An acceptor in a cubic valence band

The Luttinger parameters are γ₁ = 1, γ₂ = 0.05 and γ₃ = 0.4. With spin-3/2 matrices J, in effective atomic units, H = 0.5625p² − 0.05Σ_a p_a²J_a² − 0.4Σ_(a<b) p_ap_b(J_aJ_b + J_bJ_a) − 1/r. Enclose E, the lowest level with F_z = L_z + J_z ≡ 3/2 mod 4 and odd parity, in the 3D continuum.

Bounds, including intermediate ones, are rounded outwards (lower ones down, upper ones up). Gaps and percentages come from the printed numbers.

The bands' inverse masses are 0.9 and 1.1 along [001], and 0.2 and 1.8 along [111]. The kinetic energy is ½p·Gp for a 12×12 matrix G, whose symmetric choice has eigenvalues −0.2083 (×4), 1.008 (×4), 2.1 (×2) and 2.3 (×2). The momenta commute, so −0.72iε_abc J_c + 0.47iε_abc J_c³ can be added to G_ab for free, which makes them 0.1920 (×4), 0.2043 (×4), 2.29875 (×2) and 2.90875 (×2).

The kinetic energy is at least 0.0955p², and the sector's lowest Coulomb level has n = 2, so E ≥ −1/(2·0.191·2²) ≥ −0.6545. From above, the trial function r e^(−λr) with nℓ, m, spin = 2p, 0, 3/2 has ⟨H⟩ = 0.48λ² − 0.5λ, and λ = 0.52 gives E ≤ −0.1302.

To prove E ≥ ε, show that H − ε has no negative eigenvalue. For a share t of the kinetic energy, write H − ε = [t(p² + λ²)/2 − 1/r] + W. The bracket is diagonal in the Sturmians, which are Coulomb functions with the common exponent λ and ⟨1/r⟩ = 1. Its entries are tλn − 1, with n = radial nodes + ℓ + 1, so only the first few are negative. W is a sum of squares ‖Xψ‖². Projecting each Xψ on a few Sturmians can only lower it, and leaves a finite matrix (Bazley–Fox).

Now every square is projected on n ≤ N + 1 and ℓ ≤ max ℓ + 1. The upper bound is Rayleigh–Ritz's on n ≤ N, with its own λ, and both are checked in interval arithmetic.
N | max ℓ | functions | λ | t | lower | upper | gap/binding | seconds, given λ
2 | 1 | 3 | 2.1 | 0.19 | −0.431 | −0.241 | 0.56 | 0.1
3 | 2 | 6 | 2.1 | 0.19 | −0.425 | −0.241 | 0.54 | 0.2
4 | 3 | 16 | 2.1 | 0.16 | −0.357 | −0.318 | 0.12 | 0.1
6 | 5 | 47 | 2.1 | 0.15 | −0.3421 | −0.3328 | 0.028 | 0.2
8 | 6 | 89 | 2.1 | 0.15 | −0.3406 | −0.3350 | 0.017 | 0.2
11 | 7 | 212 | 2.1 | 0.15 | −0.33855 | −0.33764 | 0.0027 | 0.4
15 | 8 | 356 | 2.1 | 0.15 | −0.33841 | −0.33771 | 0.0021 | 0.8
19 | 9 | 690 | 2.1 | 0.15 | −0.33817 | −0.33805 | 3.5e-4 | 3
The binding energy obeys 0.33805 ≤ −E ≤ 0.33817, and relative gaps use its lower end. The earlier lower bound falls short of the best upper one by 94% (G's least eigenvalue).

At N = 11 and ε = −0.33855, W = ½p·(G − 0.15)p + 0.0078.

Keeping only the lowest angular momenta, at N = 11 and the same λ, with t searched afresh:
max ℓ | its weight in ψ at N = 19 (uncertified) | lower | upper
1 | 0.8768 | −0.419 | −0.241
3 | 0.1028 | −0.351 | −0.320
5 | 0.0184 | −0.3403 | −0.3351

The best Ritz function's moments (uncertified), with the first trial's in brackets, are ⟨1/r⟩ ≈ 0.676 (0.260), ⟨r⟩ ≈ 1.91 (4.81), ⟨p²⟩ ≈ 2.15 (0.270), ⟨J_z⟩ ≈ 0.576 (1.50) and ⟨J_z²⟩ ≈ 1.25 (2.25).

Other levels, bounded the same way:
sector | level | lower | upper | level − E ≥ | ≤
F_z ≡ 3/2 mod 4, even | 1 | −0.8292 | −0.8263 | −0.4912 | −0.4881
F_z ≡ 1/2 mod 4, even | 1 | −0.8292 | −0.8263 | −0.4912 | −0.4881
F_z ≡ 1/2 mod 4, odd | 1 | −0.33839 | −0.33771 | −0.00034 | 0.00046

Varying a factor on γ₂ and γ₃:
factor | binding at least | at most
0.3 | 0.14864 | 0.14866
0.6 | 0.19023 | 0.19025
0.9 | 0.27921 | 0.27935
1 | 0.33805 | 0.33817